The equation of state of the spinless t–V model on a chain with four-rings, pentagons and four sites per cell

Spinless fermions move on an infinite one-dimensional lattice with sites A, B, C and D in each cell. Each cell's bonds, with the far end's cell offset in brackets, are of five types:
  α: A–D
  β: B–C
  γ: C–D
  δ: B–B(1)
  ζ: C–D(1), D–C(1)
Coordination numbers are 1 for A, 3 for B, and 4 for C and D.

  H = Σ_bonds [−t T_ij + V n_i n_j],

with T_ij = c†_i c_j + h.c. and n_i = c†_i c_i. Here t = 1 and V = 2. Let e(n) be the ground-state energy per site at n fermions per site. What do bounds on it prove about the chemical potential, the charge gap at n = 1/2 and phase separation?

Bounds are rounded outwards (lower ones down, upper ones up), and the lines' intercepts down. Percentages come from the printed numbers.

Lower bounds come from Anderson's argument. In a symmetry-averaged state equivalent terms have equal means, so one cell of H − μ Σ n_i has the same mean as any cluster operator h with the same total coefficient for each type of term. That mean is at least the lowest level of h over all particle numbers. The coefficients are optimized on the sites A0 B0 C0 D0 B1 C1, and then on B0 C0 D0 A1 B1 C1 D1 B2 C2 D2 B3 C3 D3, in 3 s a point. Sites are named by position, so B1 is site B of cell 1. Upper bounds are from matrix-product states of bond dimension up to 56. The gap between the two is given relative to the energy that the upper bound gains over uncorrelated sites, filled at random.

At n = 1/2, with sites numbered from 1 as listed, the coefficients on six sites, at μ = 1.26, round to
  h = −T_14 − 0.45 T_23 − 0.55 T_56 − T_34 − T_25 − 2 T_46 + 2 n_1 n_4 + 0.58 n_2 n_3 + 1.42 n_5 n_6 + 2 n_3 n_4 + 2 n_2 n_5 + 4 n_4 n_6 − 1.26 n_1 − 0.51 n_2 − 0.75 n_5 − 0.8 n_3 − 0.46 n_6 − 1.26 n_4.
With 0, 1, 2, … fermions the lowest levels are about 0.00, −3.49, −4.974, −4.976, −4.61, −1.30, 6.96. The proved minimum gives e ≥ [−4.9764 + 1.26 × 2]/4 = −0.6141. A separate certificate, not shown, has less rounded coefficients, and its own minimum over all particle numbers gives −0.6140.

The table's other lower bounds, including all those on 13 sites, come from separate certificates that are not shown. Unless stated otherwise, what follows uses the better lower bound in each row. Each certificate holds at every density, as a line of slope μ below e(n).
n | lower bound, 6 sites | lower bound, 13 sites | upper bound | uncorrelated sites | gap | the better bound's line
1/8 | −0.4358 | −0.3547 | −0.3325 | 0.0469 | 5.9% | −0.1536 − 1.609n
1/4 | −0.6972 | −0.5060 | −0.4464 | 0.1875 | 9.4% | −0.299 − 0.828n
3/8 | −0.7685 | −0.5412 | −0.4905 | 0.4219 | 5.6% | −0.8206 + 0.745n
1/2 | −0.6140 | −0.3875 | −0.3577 | 0.7500 | 2.7% | −1.1155 + 1.456n
5/8 | −0.3809 | −0.0916 | −0.0537 | 1.1719 | 3.1% | −3.1491 + 4.892n
3/4 | 0.4333 | 0.6937 | 0.7186 | 1.6875 | 2.6% | −4.5158 + 6.946n
7/8 | 1.6093 | 1.7018 | 1.7228 | 2.2969 | 3.7% | −6.1592 + 8.984n
Exactly, e(0) = 0 and e(1) = 3.

Since e is convex, its slopes on either side of n lie between those of any chords to a lower and a higher density. The best chords give:
  n = 1/8: μ ≥ (−0.3547 − 0)/0.125 ≥ −2.84 and μ ≤ (−0.4464 + 0.3547)/0.125 ≤ −0.73
  n = 1/4: μ ≥ (−0.5060 + 0.3325)/0.125 ≥ −1.39 and μ ≤ (−0.4905 + 0.5060)/0.125 ≤ 0.13
  n = 3/8: μ ≥ (−0.5412 + 0.4464)/0.125 ≥ −0.76 and μ ≤ (−0.3577 + 0.5412)/0.125 ≤ 1.47
  n = 1/2: μ ≥ (−0.3875 + 0.4905)/0.125 ≥ 0.82 and μ ≤ (−0.0537 + 0.3875)/0.125 ≤ 2.68
  n = 5/8: μ ≥ (−0.0916 + 0.3577)/0.125 ≥ 2.12 and μ ≤ (0.7186 + 0.0916)/0.125 ≤ 6.49
  n = 3/4: μ ≥ (0.6937 + 0.0537)/0.125 ≥ 5.97 and μ ≤ (1.7228 − 0.6937)/0.125 ≤ 8.24
  n = 7/8: μ ≥ (1.7018 − 0.7186)/0.125 ≥ 7.86 and μ ≤ (3 − 1.7018)/0.125 ≤ 10.39
The charge gap at n = 1/2, the jump of the slope, is at most 2.68 − 0.82 = 1.86. Chords cannot show that it is positive.

If two densities coexist, e is linear between them. That rules out these pairs, and any that enclose them:
  0 and 1/4: mixed with weights 1/2 and 1/2, they have energy at least −0.2530, but e(1/8) ≤ −0.3325;
  1/4 and 1/2: mixed with weights 1/2 and 1/2, they have energy at least −0.4468, but e(3/8) ≤ −0.4905;
  3/8 and 5/8: mixed with weights 1/2 and 1/2, they have energy at least −0.3164, but e(1/2) ≤ −0.3577;
  1/2 and 3/4: mixed with weights 1/2 and 1/2, they have energy at least 0.1531, but e(5/8) ≤ −0.0537;
  5/8 and 7/8: mixed with weights 1/2 and 1/2, they have energy at least 0.8051, but e(3/4) ≤ 0.7186;
  3/4 and 1: mixed with weights 1/2 and 1/2, they have energy at least 1.8468, but e(7/8) ≤ 1.7228.

At a given μ the density minimizes e − μn. A line a + sn and a trial value Φ of e − μn then require a + (s − μ)n ≤ Φ.
  At μ = 0.5 the state with n = 3/8 reaches −0.6780, so n ≥ (−0.6780 + 0.2990)/(−0.828 − 0.5) ≥ 0.28 and n ≤ (−0.6780 + 1.1155)/(1.456 − 0.5) ≤ 0.46.
  At μ = 2.5 the state with n = 5/8 reaches −1.6162, so n ≥ (−1.6162 + 1.1155)/(1.456 − 2.5) ≥ 0.47 and n ≤ (−1.6162 + 3.1491)/(4.892 − 2.5) ≤ 0.65.
  At μ = 4.5 the state with n = 5/8 reaches −2.8662, so n ≥ (−2.8662 + 1.1155)/(1.456 − 4.5) ≥ 0.57 and n ≤ (−2.8662 + 4.5158)/(6.946 − 4.5) ≤ 0.68.
  At μ = 7 the state with n = 3/4 reaches −4.5314, so n ≥ (−4.5314 + 3.1491)/(4.892 − 7) ≥ 0.65 and n ≤ (−4.5314 + 6.1592)/(8.984 − 7) ≤ 0.83.